Lowest energy at 6 flux quanta per cell in a hexagonal lattice with plane group p3

A spinless charge in the infinite plane has H = (−i∇ − A)² + V, with

V = −0.3 C₁ − 0.2 C₂ + 0.2 C₃
C₁ = sin x − sin y − sin(x − y)
C₂ = sin(2x − y) − sin(x − 2y) − sin(x + y)
C₃ = cos 2x + cos 2y + cos(2x − 2y)

The coordinates are the phases bᵢ·r of the cell's reciprocal basis, so ∇² = ∂x² + ∂x∂y + ∂y², with energies in units of ħ²b₁²/2m. Reciprocal vectors G = (h, j) have integer entries, and |G|² = h² + hj + j². Lengths are in units of 1/b₁. The field B = curl A is uniform, and B times the cell's area is 2π × 6. Bound the bottom E₀ of the spectrum.

Bounds are rounded outwards (lower ones down, upper ones up) unless marked ≈, and the factors exp(−X/2) and √(1 − exp(−X)) below are rounded up. Percentages come from the printed numbers.

The cell's area is 4π²/√0.75, so B ≈ 0.826993, and without V the Landau levels are (2n + 1)B. Term by term V ≥ −(0.3×3 + 0.2×3 + 0.2×3) = −2.1, and subdividing the cell proves V ≥ v = −1.08. Hence E₀ ≥ B + v ≥ −0.254. By the diamagnetic inequality, E₀ is also at least its value with no field, which plane waves put above −0.180. To mix the two, let K = (−i∇ − A)² ≥ B and write H = 0.7K + (0.3K + V). The bracket is at least the bottom of −0.3∇² + V, which plane waves put above −0.458. So E₀ ≥ 0.7B − 0.458 ≥ 0.120, better than either.

Let P project on the lowest Landau level. It turns a wave exp(iG·r) into exp(−X/2) times a unitary, with X = |G|²/2B. These are the waves of V and V²:

wave | G² | sum of coefficients' sizes ≤ | X | exp(−X/2) ≤
C₁ | 1 | 3 | 0.6046 | 0.740
C₂ | 3 | 3 | 1.814 | 0.404
C₃ | 4 | 3 | 2.42 | 0.299
C₄ = cos x + cos y + cos(x − y) | 1 | 3 | 0.6046 | 0.740
C₅ = cos(2x − y) + cos(x − 2y) + cos(x + y) | 3 | 3 | 1.814 | 0.404
C₆ = cos(3x − y) + cos(2x − 3y) + cos(x + 2y) | 7 | 3 | 4.23 | 0.121
C₇ = sin(3x − y) − sin(2x − 3y) − sin(x + 2y) | 7 | 3 | 4.23 | 0.121
C₈ = cos(3x − 2y) + cos(2x + y) + cos(x − 3y) | 7 | 3 | 4.23 | 0.121
C₉ = sin(3x − 2y) − sin(2x + y) − sin(x − 3y) | 7 | 3 | 4.23 | 0.121
C₁₀ = cos 3x + cos 3y + cos(3x − 3y) | 9 | 3 | 5.44 | 0.066
C₁₁ = sin 3x − sin 3y − sin(3x − 3y) | 9 | 3 | 5.44 | 0.066
C₁₂ = cos(4x − 2y) + cos(2x − 4y) + cos(2x + 2y) | 12 | 3 | 7.26 | 0.027
C₁₃ = sin(4x − y) − sin(3x − 4y) − sin(x + 3y) | 13 | 3 | 7.86 | 0.020
C₁₄ = sin(4x − 3y) − sin(3x + y) − sin(x − 4y) | 13 | 3 | 7.86 | 0.020
C₁₅ = cos 4x + cos 4y + cos(4x − 4y) | 16 | 3 | 9.67 | 0.008

So ‖PVP‖ ≤ 0.9×0.74 + 0.6×0.404 + 0.6×0.299 = 1.0878. Each wave leaks out of the level with amplitude √(1 − exp(−X)), so the squared coupling to higher levels is at most (0.9×0.674 + 0.6×0.915 + 0.6×0.955)² ≤ 2.989. It's also at most ‖PV²P‖, and
V² = 0.255 + 0.06 C₁ − 0.005 C₃ − 0.09 C₄ + 0.05 C₅ − 0.06 C₆ + 0.1 C₇ + 0.06 C₈ − 0.02 C₉ + 0.04 C₁₀ − 0.06 C₁₁ + 0.02 C₁₂ − 0.04 C₁₃ − 0.04 C₁₄ + 0.02 C₁₅
makes that at most 0.255 + 0.18×0.74 + 0.015×0.299 + 0.27×0.74 + 0.15×0.404 + 0.18×0.121 + 0.3×0.121 + 0.18×0.121 + 0.06×0.121 + 0.12×0.066 + 0.18×0.066 + 0.06×0.027 + 0.12×0.02 + 0.12×0.02 + 0.06×0.008 ≤ 0.767. The two blocks of H are at least B − 1.0878 ≥ −0.2609 and 3B + v ≥ 1.4009. The 2×2 matrix with that diagonal and squared coupling 0.767 gives E₀ ≥ −0.638, which is no improvement. From above, the level's Gaussian state damps each wave by exp(−X). Centred at (2/3, 4/3)π, where C₁ ≈ 2.60, C₂ ≈ 0 and C₃ ≈ −1.50, it gives E₀ ≤ 0.375.

The unitaries for (1, 0) and (0, 1) commute up to exp(±2πi × 1/6), so they reduce to 6×6 clock and shift matrices, times phases exp(iθ₁) and exp(iθ₂). Now let P keep N levels. At each θ, Ritz's method gives an upper bound. Any E < (2N + 1)B + v is a lower one if no eigenvalue falls below it on subtracting [PV²P − (PVP)²]/[(2N + 1)B + v − E] (Schur). The best state's energy is stationary in θ, so a grid of half-spacing δ misses it by at most ½Σ|V(G)|(|h| + |j|)²δ² ≈ 5.50δ², an allowance that the lower bounds include.

N | (2N + 1)B + v | E₀ ≥ | E₀ ≤ | width/(B − E₀) | allowance for θ | time
1 | 1.40 | 0.176 | 0.331 | 28% | 0.00052 | 1.9 s
2 | 3.05 | 0.252 | 0.290 | 6.8% | 0.00052 | 3.4 s
4 | 6.36 | 0.2678 | 0.2734 | 1.0% | 0.00052 | 4.5 s
8 | 12.98 | 0.26911 | 0.26968 | 0.10% | 0.00052 | 12 s

So 0.26911 ≤ E₀ ≤ 0.26968, and the lattice lowers the energy by between 0.55731 and 0.55789. The lowest level's upper bound alone finds 89% of the proved 0.55731. At other fields:

flux quanta | B | E₀ | B − E₀
0 | 0 | [−0.180, −0.179] | [0.179, 0.180]
3 | 0.4135 | [0.000, 0.003] | [0.410, 0.414]
6 | 0.826993 | [0.26911, 0.26968] | [0.55731, 0.55789]
12 | 1.65399 | [0.934, 0.936] | [0.717, 0.720]